A four-state model of the C13–N14 π bond order in the tetracyanoquinodimethane radical anion, bounded by hand

The tetracyanoquinodimethane radical anion, C₁₂H₄N₄⁻, has the SMILES N#CC(C#N)=C1C=CC(=C(C#N)C#N)C=C1 when neutral, whose order numbers its heavy atoms. It is held planar, with these (y, z) in Å and their images under y → −y and z → −z: N1 (−2.21, 4.21), C2 (−1.21, 3.61), C3 (0, 2.87), C6 (0, 1.44), C7 (1.21, 0.69). Hydrogens lie on the outer bisectors, with C–H = 1.09 Å. Take the Coulomb Hamiltonian Ĥ of 7 of its 17 valence π electrons (98 electrons in all are frozen) in 8 orbitals: π₆² π₇² π₈² π₉¹ of Hartree–Fock (ROHF) in 6-31G, and the lowest 4 of the 7 virtual π combinations closest to the STO-3G space. A is the C13–N14 π bond order, ½(u†v + v†u) summed over spin, for their atomic p_x orbitals u and v, averaged over its D₂h images. Atomic orbitals are the valence STO-3G functions, projected on all valence π orbitals, inactive ones included, and Löwdin-orthogonalized.

Keep only the ROHF determinant Φ and the normalized parts π₇² → π₁₁² of ĤΦ, π₈ → π₁₀ of AΦ and π₇ π₉ → π₁₀ π₁₁ of ĤΦ. In that order, rounding defines a finite model. With rows separated by semicolons, the energy above Φ's, in 0.01 Eh, is
H = [0, 8, 0, 5; 8, 69, 0, 0; 0, 0, 35, −1; 5, 0, −1, 62],
and A = 0.91074 + 0.001B, with
B = [0, 0, 31, 0; 0, −2, 0, 0; 31, 0, −34, 0; 0, 0, 0, −14].
Enclose ⟨B⟩ in the lowest eigenvector ψ of H, whose eigenvalue is E₀. Bounds are rounded outwards.

The bounds on s² and 2sΔ, and the second proof's energy U, are rounded up before they are used. Widths and the percentage come from the printed numbers.

Without its first row and column, H has Gershgorin discs that start at 69, 35 − 1 = 34 and 62 − 1 = 61. By interlacing, its second eigenvalue is at least β = 34. The discs of B give −65 ≤ B ≤ 31. A trial vector with mean energy U and variance σ² is within an angle of ψ whose sine s obeys s² ≤ σ²/(σ² + (β − U)²). If B has mean b and variance Δ² in it, splitting ψ along and across it gives b − 2sΔ − s²(b + 65) ≤ ⟨B⟩ ≤ b + 2sΔ + s²(31 − b).

Φ itself has U = b = 0, σ² = 8² + 5² = 89 and Δ² = 31² = 961. So s² ≤ 89/(89 + 34²) ≈ 0.0715, 2sΔ ≤ 16.6, and ⟨B⟩ lies in [−22, 19].

First-order perturbation theory gives (1, −8/69, 0/35, −5/62), and 20 times that rounds to v = (20, −2, 0, −2). Then v·v = 408, Hv = (−26, 22, 2, −24) and Bv = (0, 4, 620, 28), so U = −516/408 ≈ −1.26471, σ² = 1740/408 − U² ≈ 2.6652, b = −64/408 ≈ −0.157 and Δ² = 385200/408 − b² ≈ 944.1. So s² ≤ 2.6652/(2.6652 + 35.265²) ≈ 0.00214, 2sΔ ≤ 2.85, and ⟨B⟩ lies in [−3.2, 2.8].

Correcting each entry but the first by its residual over H_ii − U gives (20, −2 − 19.5/70.3, −2/36.3, −2 + 26.5/63.3), and 5 times that rounds to v = (100, −11, 0, −8). Then v·v = 10185, Hv = (−128, 41, 8, 4) and Bv = (0, 22, 3100, 112), so U = −13283/10185 ≈ −1.3041728, σ² = 18145/10185 − U² ≈ 0.080675, b = −1138/10185 ≈ −0.112 and Δ² = 9623028/10185 − b² ≈ 944.8. So s² ≤ 0.080675/(0.080675 + 35.304²) ≈ 6.48×10⁻⁵, 2sΔ ≤ 0.495, and ⟨B⟩ lies in [−0.62, 0.39].

A second proof needs no gap. If H + λB − L is positive, its mean in ψ gives λ⟨B⟩ ≥ L − E₀ ≥ L − U, with U = −1.3041 from the last v. Each L is just under the lowest eigenvalue of H + λB, found numerically, at the best of 12 round λ of each sign. For λ = 0.01 and L = −1.3106 that matrix is [1.3106, 8, 0.31, 5; 8, 70.2906, 0, 0; 0.31, 0, 35.9706, −1; 5, 0, −1, 63.1706]. Eliminating from the last row up, exactly but shown rounded, leaves [0.91485, 8, 0.38915; 8, 70.2906, 0; 0.38915, 0, 35.95477], then [0.91063, 8; 8, 70.2906], and finally 0.91063 − 8²/70.2906 ≈ 0.0001. All pivots are positive, so ⟨B⟩ ≥ (−1.3106 + 1.3041)/0.01 = −0.65.

For λ = −0.01 and L = −1.3056 that matrix is [1.3056, 8, −0.31, 5; 8, 70.3256, 0, 0; −0.31, 0, 36.6456, −1; 5, 0, −1, 63.4456]. Eliminating from the last row up, exactly but shown rounded, leaves [0.91156, 8, −0.23119; 8, 70.3256, 0; −0.23119, 0, 36.62984], then [0.9101, 8; 8, 70.3256], and finally 0.9101 − 8²/70.3256 ≈ 5×10⁻⁵. All pivots are positive, so ⟨B⟩ ≤ (−1.3056 + 1.3041)/(−0.01) = 0.15.

The second proof's interval is 1.3 times narrower than the first proof's best. Together they put ⟨B⟩ in [−0.62, 0.15], and this model's ⟨A⟩ in [0.91012, 0.91089]. Diagonalization (uncertified) gives E₀ = −1.3054, a second eigenvalue of 35.0 against β = 34, and ⟨B⟩ = −0.244, of whose size the width is 316%. With all ²B₂g states of these orbitals, ⟨A⟩ would be 0.9071; the bounds cover neither the truncation nor the rounding.